Raising a lower bound with batches of operators: 6 electrons in 5 orbitals of thioacetaldehyde with its C2–H7 bond stretched to 2.70 Å

Thioacetaldehyde (C₂H₄S, SMILES CC=S, with its heavy atoms numbered from the left), with its C2–H7 bond stretched from 1.09 to 2.70 Å. Its heavy atoms lie in the xy plane. Bond lengths in Å: C2–S 1.61. We keep 6 electrons in 5 atom-centred combinations of RHF/cc-pVDZ orbitals, and freeze the other 26. They are 1 = sp(C2→H7), 2 = s(H7), 3 = pz(C2), 4 = pz(S), 5 = p(S).

Let a_p and b_p remove an up and a down electron from orbital p, and E_pq = a_p†a_q + b_p†b_q. Then H = Σ h_pq E_pq + ½ Σ (pq|rs) (E_pq E_rs − δ_qr E_ps) is defined by these rounded integrals, with h_pq = h_qp and (pq|rs) = (qp|rs) = (rs|pq). Any others are set to zero. That can drop small repulsion integrals. With that and the rounding, this H is only a model of the active space. Energies are in millihartree.
h11 = −1926, h22 = −1316, h33 = −1878, h44 = −1954, h55 = −1958, h12 = −28, h15 = −112, h25 = 1, h34 = −121
(11|11) = 603, (11|22) = 235, (11|33) = 538, (11|44) = 273, (11|55) = 274, (22|22) = 564, (22|33) = 201, (22|44) = 146, (22|55) = 149, (33|33) = 614, (33|44) = 291, (33|55) = 278, (44|44) = 479, (44|55) = 425, (55|55) = 478
(12|12) = 6, (13|13) = 35, (14|14) = 2, (15|15) = 5, (34|34) = 6, (45|45) = 27
(11|12) = −21, (11|15) = −4, (11|25) = 2, (11|34) = −10, (22|12) = −12, (22|15) = −5, (22|25) = 10, (33|12) = −22, (33|15) = 3, (33|34) = −9, (44|12) = −4, (44|15) = 8, (44|25) = 2, (44|34) = 2, (55|12) = −4, (55|15) = 8, (55|25) = 3
(13|14) = −2, (13|45) = 3, (15|34) = 3

E₀ is the lowest energy of this finite-basis H for N↑ = 3 up and N↓ = 3 down electrons. Write u_p = a_p†a_p and d_p = b_p†b_p for the occupations. ⟨H⟩ is linear in the moments, the expectation values of normal-ordered products, which make up the reduced density matrices (RDMs). As H is real, we can take the state to be real, so that a product and its adjoint have the same moment. We also average every state over exchanging up and down, so that ⟨d1⟩ = ⟨u1⟩ and so on. Minimizing ⟨H⟩ over all values of the moments that meet a chosen set of necessary conditions is a semidefinite program, and gives a lower bound (the variational 2-RDM method, or bootstrap).

The N-representability conditions that we impose are:
- Sum rules: ⟨(N↑ − 3)X⟩ = ⟨(N↓ − 3)X⟩ = 0, where X is 1, a_p†a_q or b_p†b_q.
- The square O†O has ⟨O†O⟩ ≥ 0 for every real combination O of the operators in a chosen basis, so that their moment matrix ⟨A†B⟩ is positive semidefinite. It has a block for each way of changing N↑ and N↓, up to exchanging them: a†a (with b†b and 1), a†b, aa, ba, a†a†, a†b†, a and a†. Complete blocks give the P (pair), Q (hole pair) and G (particle–hole) conditions.

For a cubic operator O, the three-body terms cancel in the anticommutator {O†, O} = O†O + OO†, which we take as its square. So ⟨{O†, O}⟩ ≥ 0 is one more condition on the same moments (Erdahl). Cubic operators in the basis get blocks of their own, with entries ⟨{A†, B}⟩. The blocks are a†aa (with b†ba) and b†aa, which if complete give the T2 condition, and aaa and baa, which give T1.

This H is small enough to diagonalize, so we do that first. To make a trial state, we take the main kets of the exact lowest state, and optimize and round their amplitudes. This trial state, which we don't normalize, gives an upper bound. In its kets, pq creates the singlet pair a_p†b_q† + a_q†b_p†, and pp creates a_p†b_p†.
ψ = 200|12 34 55⟩ + 193|12 44 55⟩ − 139|11 25 44⟩ + 99|22 34 55⟩ + 85|12 33 55⟩ − 73|11 25 34⟩ + 72|11 44 55⟩ + 71|15 22 44⟩ + 71|22 44 55⟩ + 62|11 34 55⟩ + 57|22 33 55⟩ + 54|15 22 34⟩ + 31|11 22 44⟩ + 26|11 33 55⟩ − 22|11 25 33⟩ + 19|15 22 33⟩ + 18|13 24 55⟩ + 14|11 22 34⟩ + 11|25 33 44⟩ + 4|11 22 33⟩ + 4|13 22 45⟩ − 3|22 33 44⟩
Its energy is U ≈ −6916.106, and its correlation energy, counted from the determinant of its most occupied natural orbitals, is 96. The orbitals hold 1.13, 1.10, 0.68, 1.32 and 1.76 electrons, each rounded separately. By the gap we mean U minus the lower bound, and by a gain or loss a rise or fall of the lower bound. We also use E₀ to judge our progress and decide when to stop.

We start with every linear and quadratic operator in the basis. The bound is then −6919.60.

For a large molecule, one solve for each operator is too slow, so here we add batches of up to 5. A candidate is an operator or small group that would give its block a negative eigenvalue at the minimizer, and its square is that of the lowest eigenvector. In each round we shortlist up to 80 candidates, by cheap estimates that use ψ. Choices are made before rounding, and ties or very near ties are broken arbitrarily. Gains, losses and computed bounds follow from the rounded gaps, so a very small gain or loss shows as zero. Moments, matrix entries, weights and other diagnostics are each rounded from unrounded values, so they can disagree in the last digits, or show as zero when small. Numbers are computed in floating point unless they are called proved. Proved bounds are rounded outwards, and the windows between them come from the printed numbers, as do percentages. By the minimizer we mean the optimal moments, taken near their analytic centre if they aren't unique.

If a square averages to −v at the minimizer, forcing it up to zero should raise the bound by about kv²/2, where k is its stiffness. A new operator often gains more than that, since it allows other squares too. One extra solve gives the stiffness of every square: 1/k = gᵀ(∇²Φ)⁻¹g, where g is the gradient of that average with respect to the independent moments, and Φ = −μ Σ log det is the interior-point solver's barrier, summed over the blocks and scalar inequalities, at the central path's point with μ = gap/200.

Candidates can overlap, if they push the minimizer the same way. With C_ij = g_iᵀ(∇²Φ)⁻¹g_j, the overlap of two is C_ij/√(C_ii C_jj), and a batch's joint estimate is the maximum of w·v − wᵀCw/2 over weights w ≥ 0. We fill batches in several ways: by violation per operator, by estimate per operator, by whatever adds most to the joint estimate per operator, and by estimate within each of the two most promising blocks, if that gives a full batch that is new. We then solve again for each batch and keep the best. The gains of single candidates and pairs are shown only for comparison, and the pairs are mostly those with the lowest and highest overlaps.

The dual solution is a certificate: it writes ⟨H⟩ as the bound plus nonnegative terms, such as weighted squares. A term's slack is its value in ψ, so the slacks add up to the gap and show where the bound, or ψ, falls short. In a tight certificate, an operator's square can therefore have a large weight only if the operator nearly annihilates ψ. A certificate's split into squares isn't unique, so squares that we quote in different places can come from different splits.

Round 1. The gap is 3.49.
Slack in each block or other part of the certificate, leaving out any that rounds to zero: a†a 2.21, a†b 0.24, ba 0.18, a†a† 0.33, a†b† 0.53.
Terms with most slack, taking at most one from each block: the square of u1 + d1 + 0.97 u3 − 1.55 + … with weight 125 has 1.0.
The off-diagonal moments that lower the minimizer's energy most, relative to ψ, are ⟨a1†b3†b1a3⟩ = −0.032 (−0.019 in ψ; coefficient 70 in ⟨H⟩, counting every term with this moment), ⟨a1†b1†b3a3⟩ = −0.016 (−0.009 in ψ; coefficient 70 in ⟨H⟩), ⟨u3a1†a2⟩ = 0.1194 (0.1168 in ψ; coefficient −88 in ⟨H⟩) and ⟨d1a1†a2⟩ = 0.1615 (0.1595 in ψ; coefficient −84 in ⟨H⟩).
The candidates in any of the batches:
add | lowest eigenvector of the enlarged matrix | eigenvalue −v | eigenvector's square in ψ | k | kv²/2 | gain
b1†a4a3, b2†a4a3 | 0.7 b1†a4a3 − 0.7 b2†a4a3 | −0.0028 | 0.00055 | 21000 | 0.08 | 0.10
b3†a2a1, b3†a5a2, b4†a5a2 | 0.9 b3†a2a1 − 0.4 b4†a5a2 + 0.2 b3†a5a2 | −0.0023 | 0.0011 | 39000 | 0.10 | 0.14
b1a2a1, b2a2a1, b2a5a2 | 0.9 b2a2a1 − 0.4 b1a2a1 + 0.2 b2a5a2 | −0.0029 | 0.0014 | 35000 | 0.15 | 0.15
b1a3a1, b3a4a3 | b3a4a3 + 0.1 b1a3a1 | −0.0021 | 0.00086 | 65000 | 0.14 | 0.18
b1a4a1, b3a4a3 | b3a4a3 + 0.08 b1a4a1 | −0.0021 | 0.00053 | 110000 | 0.24 | 0.20
Some pairs of them:
one | other | overlap | gain from both
b1†a4a3, b2†a4a3 | b3†a2a1, b3†a5a2, b4†a5a2 | −0.04 | 0.23
b3†a2a1, b3†a5a2, b4†a5a2 | b1a3a1, b3a4a3 | 0.39 | 0.19
b3†a2a1, b3†a5a2, b4†a5a2 | b1a4a1, b3a4a3 | 0.52 | 0.20
b1a2a1, b2a2a1, b2a5a2 | b1a4a1, b3a4a3 | 0.11 | 0.26
The batches:
filled by | candidates | sum of estimates | joint estimate | gain
most violated | b1†a4a3, b2†a4a3; b1a3a1, b3a4a3 | 0.22 | 0.22 | 0.22
highest estimates | b1a4a1, b3a4a3; b1a2a1, b2a2a1, b2a5a2 | 0.39 | 0.37 | 0.26
best joint estimate | b1a4a1, b3a4a3; b1a2a1, b2a2a1, b2a5a2 | 0.39 | 0.37 | 0.26
block b†aa only | b1†a4a3, b2†a4a3; b3†a2a1, b3†a5a2, b4†a5a2 | 0.18 | 0.19 | 0.23
We keep b1a2a1, b2a2a1, b1a4a1, b2a5a2 and b3a4a3. The new certificate has b1a4a1 in the square of b3a4a3 + 0.06 b1a4a1, with weight 102, and its cross terms with b1a4a1 supply 13 of the coefficient 70 of ⟨a1†b1†b3a3⟩ in ⟨H⟩.

Round 2. The gap is 3.23.
The candidates in any of the batches:
add | eigenvector | −v | in ψ | k | kv²/2 | gain
b1†a3a1, b4†a4a3 | b4†a4a3 − 0.08 b1†a3a1 | −0.0012 | 0.0010 | 74000 | 0.05 | 0.08
b1†a4a1, b2†a3a1, b3†a4a3 | b3†a4a3 − 0.1 b1†a4a1 − 0.1 b2†a3a1 | −0.0013 | 0.0013 | 32000 | 0.03 | 0.05
b5a2a1 | 0.9 b2a2a1 − 0.5 b1a2a1 + 0.1 b5a2a1 + 0.07 b2a5a2 | −0.0010 | 0.00052 | 100000 | 0.05 | 0.08
b3a4a1, b1a4a3 | b1a4a3 + 0.1 b3a4a1 + 0.06 b2a2a1 − 0.03 b1a2a1 + … | −0.0018 | 0.0012 | 25000 | 0.04 | 0.07
b1a5a1 | 0.9 b2a2a1 − 0.4 b1a2a1 + 0.2 b2a5a2 − 0.1 b1a5a1 | −0.00078 | 0.00070 | 190000 | 0.06 | 0.07
b2a5a1 | 0.7 b2a2a1 − 0.6 b2a5a2 + 0.5 b2a5a1 | −0.0017 | 0.00045 | 75000 | 0.11 | 0.14
b5a5a1 | 0.9 b2a2a1 − 0.4 b1a2a1 + 0.2 b2a5a2 − 0.04 b5a5a1 | −0.00051 | 0.00066 | 260000 | 0.03 | 0.04
b1a5a2 | 0.8 b2a2a1 − 0.5 b1a2a1 + 0.3 b2a5a2 − 0.1 b1a5a2 | −0.00082 | 0.00066 | 79000 | 0.03 | 0.05
Some pairs of them:
one | other | overlap | gain from both
b1†a4a1, b2†a3a1, b3†a4a3 | b2a5a1 | −0.33 | 0.23
b5a2a1 | b1a5a1 | 0.83 | 0.09
b3a4a1, b1a4a3 | b1a5a1 | −0.21 | 0.15
b1a5a1 | b5a5a1 | 0.87 | 0.07
The batches:
filled by | candidates | sum of estimates | joint estimate | gain
most violated | b2a5a1; b5a2a1; b3a4a1, b1a4a3; b1a5a2 | 0.23 | 0.24 | 0.33
highest estimates | b2a5a1; b1a5a1; b5a2a1; b5a5a1; b1a5a2 | 0.28 | 0.16 | 0.22
best joint estimate | b2a5a1; b5a2a1; b3a4a1, b1a4a3; b1a5a1 | 0.26 | 0.25 | 0.29
block b†aa only | b1†a3a1, b4†a4a3; b1†a4a1, b2†a3a1, b3†a4a3 | 0.08 | 0.06 | 0.11
We keep b5a2a1, b3a4a1, b2a5a1, b1a5a2 and b1a4a3. To see why b2a5a2 and b2a5a1 go together, note that b2a5a2|22 34 55⟩ = b2a5a1|12 34 55⟩. These kets have amplitudes 99 and 200 in ψ, so they cancel in b2a5a2 − 0.49 b2a5a1. Its square averages to 0.0043 in ψ, against 0.11 for b2a5a2 alone. The new certificate has b2a5a1 in the square of b2a2a1 − 0.87 b2a5a2 + 0.72 b2a5a1 + 0.05 b1a5a2 + …, with weight 49, and its cross terms with b2a5a1 supply 3.5 of the coefficient 12 of ⟨a1†b2†b1a2⟩ in ⟨H⟩.

Round 3. The gap is 2.900.
The candidates in any of the batches:
add | eigenvector | −v | in ψ | k | kv²/2 | gain
b3†a3a1, b4†a4a1 | 0.7 b4†a4a1 + 0.7 b3†a3a1 | −0.0010 | 0.00039 | 47000 | 0.024 | 0.038
b1a3a1 | b3a4a3 + 0.07 b1a3a1 + 0.05 b1a4a1 | −0.00035 | 0.00043 | 230000 | 0.014 | 0.031
b4a3a1 | 0.7 b1a4a3 + 0.6 b3a4a1 − 0.4 b4a3a1 − 0.07 b1a2a1 + … | −0.0012 | 0.0011 | 15000 | 0.011 | 0.027
b4a4a1, b3a5a3, b3a5a4 | 0.5 b1a4a3 + 0.5 b2a2a1 − 0.4 b2a5a2 + 0.3 b3a5a3 + … | −0.0013 | 0.0010 | 48000 | 0.041 | 0.087
b3a3a2 | 0.7 b1a4a3 − 0.5 b2a5a2 + 0.3 b1a2a1 − 0.07 b3a3a2 + … | −0.00050 | 0.00094 | 120000 | 0.015 | 0.042
b5a5a2 | 0.6 b2a5a2 − 0.6 b1a2a1 + 0.4 b2a2a1 + 0.1 b5a5a2 + … | −0.00044 | 0.00041 | 77000 | 0.007 | 0.027
Some pairs of them:
one | other | overlap | gain from both
b1a3a1 | b3a3a2 | −0.11 | 0.081
b1a3a1 | b5a5a2 | 0.04 | 0.055
b4a4a1, b3a5a3, b3a5a4 | b3a3a2 | 0.28 | 0.153
b3a3a2 | b5a5a2 | 0.27 | 0.064
The batches:
filled by | candidates | sum of estimates | joint estimate | gain
most violated | b4a3a1; b3†a3a1, b4†a4a1; b3a3a2; b5a5a2 | 0.057 | 0.049 | 0.115
highest estimates | b3a3a2; b1a3a1; b4a4a1, b3a5a3, b3a5a4 | 0.070 | 0.061 | 0.175
best joint estimate | b3a3a2; b1a3a1; b3†a3a1, b4†a4a1; b4a3a1 | 0.064 | 0.063 | 0.133
We keep b1a3a1, b4a4a1, b3a3a2, b3a5a3 and b3a5a4.

Round 4. The gap is 2.725.
The candidates in any of the batches:
add | eigenvector | −v | in ψ | k | kv²/2 | gain
b1†a4a3, b3†a4a1, b4†a3a1 | b1†a4a3 − 0.07 b3†a4a1 − 0.04 b4†a3a1 | −0.00071 | 0.00039 | 65000 | 0.016 | 0.033
b3†a3a1, b4†a4a1 | 0.7 b4†a4a1 + 0.7 b3†a3a1 | −0.00081 | 0.00033 | 53000 | 0.017 | 0.030
b1a5a1, b5a5a1 | 0.5 b1a5a1 + 0.5 b1a2a1 − 0.3 b2a5a2 + 0.3 b3a5a3 + … | −0.0016 | 0.0025 | 27000 | 0.035 | 0.068
b1a5a1, b5a5a1, b3a4a2, b4a4a2 | 0.5 b1a5a1 + 0.5 b1a2a1 + 0.4 b3a5a3 − 0.3 b2a2a1 + … | −0.0024 | 0.0020 | 34000 | 0.10 | 0.174
b4a5a3 | 0.9 b1a4a3 − 0.3 b4a5a3 + 0.3 b3a5a4 + 0.2 b3a4a1 + … | −0.00064 | 0.00048 | 55000 | 0.011 | 0.039
Some pairs of them:
one | other | overlap | gain from both
b1†a4a3, b3†a4a1, b4†a3a1 | b3†a3a1, b4†a4a1 | 0.74 | 0.066
b1†a4a3, b3†a4a1, b4†a3a1 | b1a5a1, b5a5a1, b3a4a2, b4a4a2 | 0.27 | 0.176
b1†a4a3, b3†a4a1, b4†a3a1 | b4a5a3 | −0.16 | 0.076
b3†a3a1, b4†a4a1 | b4a5a3 | 0.00 | 0.062
The batches:
filled by | candidates | sum of estimates | joint estimate | gain
most violated | b1a5a1, b5a5a1; b4a5a3; b3†a3a1, b4†a4a1 | 0.063 | 0.061 | 0.120
highest estimates | b1a5a1, b5a5a1, b3a4a2, b4a4a2; b4a5a3 | 0.111 | 0.11 | 0.206
best joint estimate | b1a5a1, b5a5a1, b3a4a2, b4a4a2; b4a5a3 | 0.111 | 0.11 | 0.206
block b†aa only | b3†a3a1, b4†a4a1; b1†a4a3, b3†a4a1, b4†a3a1 | 0.033 | 0.019 | 0.066
We keep b1a5a1, b5a5a1, b3a4a2, b4a4a2 and b4a5a3. Note that b1a5a1|11 25 34⟩ = −b5a5a1|12 34 55⟩. These kets have amplitudes −73 and 200 in ψ, so they cancel in b1a5a1 − 0.36 b5a5a1. Its square averages to 0.057 in ψ, against 0.12 for b1a5a1 alone. The new certificate has b5a5a1 in the square of b1a2a1 − 0.88 b2a5a2 + 0.63 b1a5a1 − 0.28 b5a5a1 + …, with weight 38, and its cross terms with b5a5a1 supply −13 of the coefficient −16 of ⟨d1a1†a5⟩ in ⟨H⟩.

Round 5. The gap is 2.519.
Slack by part: a†a 1.61, a†b 0.09, ba 0.03, a†a† 0.15, a†b† 0.35, baa 0.29.
Terms with most slack: the square of u1 + d1 + 0.7 u3 − 1.44 + … with weight 156 has 0.9.
The candidates in any of the batches:
add | eigenvector | −v | in ψ | k | kv²/2 | gain
b3a3a1 | 0.7 b3a5a3 + 0.4 b3a4a1 + 0.3 b1a4a3 − 0.3 b3a3a1 + … | −0.00093 | 0.00070 | 56000 | 0.024 | 0.029
b4a3a1 | 0.6 b1a4a3 − 0.5 b4a3a1 + 0.4 b3a4a1 − 0.3 b3a5a3 + … | −0.0010 | 0.00088 | 21000 | 0.011 | 0.030
b4a3a2 | 0.7 b1a4a3 + 0.5 b4a3a2 − 0.4 b3a4a2 − 0.1 b1a5a2 + … | −0.00085 | 0.00027 | 26000 | 0.009 | 0.029
b5a5a2 | 0.5 b1a5a1 + 0.5 b3a5a3 + 0.3 b3a4a1 + 0.2 b5a5a2 + … | −0.00075 | 0.0018 | 45000 | 0.013 | 0.023
b2a4a3 | 0.7 b2a4a3 − 0.3 b3a5a3 − 0.3 b3a4a1 − 0.3 b1a4a3 + … | −0.00075 | 0.0011 | 27000 | 0.008 | 0.029
b4a4a3 | 0.9 b3a4a3 − 0.4 b4a4a3 + 0.05 b1a3a1 + 0.05 b1a4a1 | −0.00027 | 0.00021 | 120000 | 0.004 | 0.015
b4a5a4 | 0.6 b1a4a3 + 0.4 b3a4a1 + 0.4 b3a5a3 + 0.1 b4a5a4 + … | −0.00042 | 0.00089 | 110000 | 0.010 | 0.024
Some pairs of them:
one | other | overlap | gain from both
b4a3a1 | b4a3a2 | −0.33 | 0.072
b4a3a2 | b2a4a3 | 0.44 | 0.045
b5a5a2 | b4a5a4 | 0.37 | 0.042
The batches:
filled by | candidates | sum of estimates | joint estimate | gain
most violated | b4a3a1; b3a3a1; b4a3a2; b5a5a2; b2a4a3 | 0.065 | 0.053 | 0.201
highest estimates | b3a3a1; b5a5a2; b4a3a1; b4a5a4; b4a3a2 | 0.067 | 0.053 | 0.205
best joint estimate | b3a3a1; b4a3a2; b4a3a1; b5a5a2; b4a4a3 | 0.061 | 0.055 | 0.155
We keep b3a3a1, b4a3a1, b4a3a2, b5a5a2 and b4a5a4.

With 25 operators added, the bound is −6918.420 and the gap is 2.314. We stop here, because none of the batches that we try next would close even a twentieth of the gap.

To judge what completing one block would gain, we can add up kv²/2 over the negative eigenvectors that it would have at the last minimizer:
block | lowest eigenvalue | Σ kv²/2 | gain
a†aa | −0.0085 | 4.6 | 2.125
b†aa | −0.0042 | 0.69 | 1.069
aaa | 0 | 0 | 0.000
baa | −0.0039 | 0.37 | 0.896
Completing every cubic block would leave a gap of 0.179.

The sum-of-squares certificate for the conditions that we chose, rounded to rational numbers and verified in exact arithmetic, proves E₀ ≥ −6918.420. These are some of its main squares:
weight | operator | slack
136 | b1a4a3 + 0.28 b3a4a1 − 0.22 b2a5a1 + 0.21 b2a5a2 + … | 0.08
123 | b2a2a1 − 0.4 b1a2a1 − 0.34 b2a5a2 − 0.34 b1a5a1 + … | 0.12
74 | b3a5a3 + 0.42 b3a4a1 − 0.32 b3a5a4 − 0.32 b3a3a1 + … | 0.08
52 | b2a5a2 − 0.78 b1a2a1 − 0.5 b1a5a2 − 0.34 b1a5a1 + … | 0.10
27 | b4a3a2 − 0.83 b3a4a2 + 0.78 b3a4a1 − 0.72 b4a3a1 + … | 0.03
6.7 | b1a5a2 − 0.91 b2a5a1 + 0.86 b5a2a1 − 0.43 b4a3a1 + … | 0.02
Note that b2a5a2|22 34 55⟩ = b1a5a2|12 34 55⟩. These kets have amplitudes 99 and 200 in ψ, so they cancel in b2a5a2 − 0.49 b1a5a2. Its square averages to 0.040 in ψ, against 0.11 for b2a5a2 alone.
Note that b4a3a2|12 34 55⟩ = b3a4a2|12 34 55⟩ and b4a3a2|13 24 55⟩ = −b3a4a2|12 34 55⟩. In ψ, |12 34 55⟩ and |13 24 55⟩ have amplitudes 200 and 18, so they cancel in b4a3a2 − 0.91 b3a4a2. Its square averages to 0.0014 in ψ, against 0.27 for b4a3a2 alone.
Note that b1a5a2|12 34 55⟩ = b2a5a1|12 34 55⟩. So this ket of ψ is annihilated by b1a5a2 − b2a5a1. Its square averages to 0.12 in ψ, against 0.36 for b1a5a2 alone.

With the trial state, we have proved −6918.420 ≤ E₀ ≤ −6916.105, a window of 2.315, or 2.4% of ψ's correlation energy. Our earlier diagonalization gave E₀ ≈ −6916.184, so the lower bound is off by 2.236 and the upper by 0.079.